A Delsarte–Yudin test of 20 mutually unbiased bases in dimension 19 as a ground state of 1/r⁴ on ℂP¹⁸

N = 380 pure states of a system with 19 levels act as classical particles. Unit vectors x and y have the distance r = √(1 − |⟨x,y⟩|²). The energy E sums 1/r⁴ over all 72010 pairs, and E₀ is its minimum. The candidate is all 20 mutually unbiased bases that are known to exist here.

Bounds are rounded outwards (lower ones down, upper ones up).

A vector is orthogonal to the 18 others of its basis, and has squared overlap 1/19 with the 361 in other bases.

With t = |⟨x,y⟩|², a pair has f(t) = 1/(1 − t)². The zonal polynomials of ℂP¹⁸ are P₁ = (19t − 1)/18, P₂ = (210t² − 40t + 1)/171, P₃ = (1771t³ − 693t² + 63t − 1)/1140, … Decimals are calculated from unrounded values, and then rounded.
t | partners n | f | P₁ | P₂ | P₃
0 | 18 | 1 | −1/18 | 1/171 | −1/1140
1/19 | 361 | 361/324 | 0 | −21/6859 | 374/651605
So E/N = ½ Σ n f = 136153/648. The candidate's structure factors S_k = 1 + Σ n P_k are S₁ = 0, S₂ = 0, S₃ = 4301/3610, so it's a 2-design. Any configuration's S_k are sums of squares, and for h = Σ c_k P_k,
2E/N = 380c₀ − h(1) + Σ n (f − h) + Σ_(k≥1) c_k S_k.
A bound needs h ≤ f and c₁, c₂, … ≥ 0.

Equality needs h to touch f at each of the candidate's values of t, tangentially except at 0. That takes degree 2, which the design's strength covers. The divided differences of f at 0, 1/19, 1/19 are
order 0: 1, 361/324, 361/324
order 1: 703/324, 6859/2916
order 2: 2527/729
Newton's products expand as
t = 1/19 + (18/19) P₁
t(t − 1/19) = 9/3610 + (330/2527) P₁ + (57/70) P₂
So h = 1819/1620 + (1219/486) P₁ + (6859/2430) P₂. The slack f − h = (361/2916)t(t − 1/19)²(37 − 28t)/(1 − t)² is nonnegative on [0, 1).

Hence E₀/N ≥ (380c₀ − h(1))/2 = (380 × 1819/1620 − 697/108)/2. Both slack sums vanish exactly on the candidate, so it is a ground state, and 210.11265 ≤ E₀/N ≤ 210.11266. Newton's products have no negative coefficient on P₁, P₂, …, so the proof works for every f with nonnegative derivatives: the candidate is universally optimal in Cohn and Kumar's sense.

Lower degrees give 210.030 (degree 1, contacts at 0.05).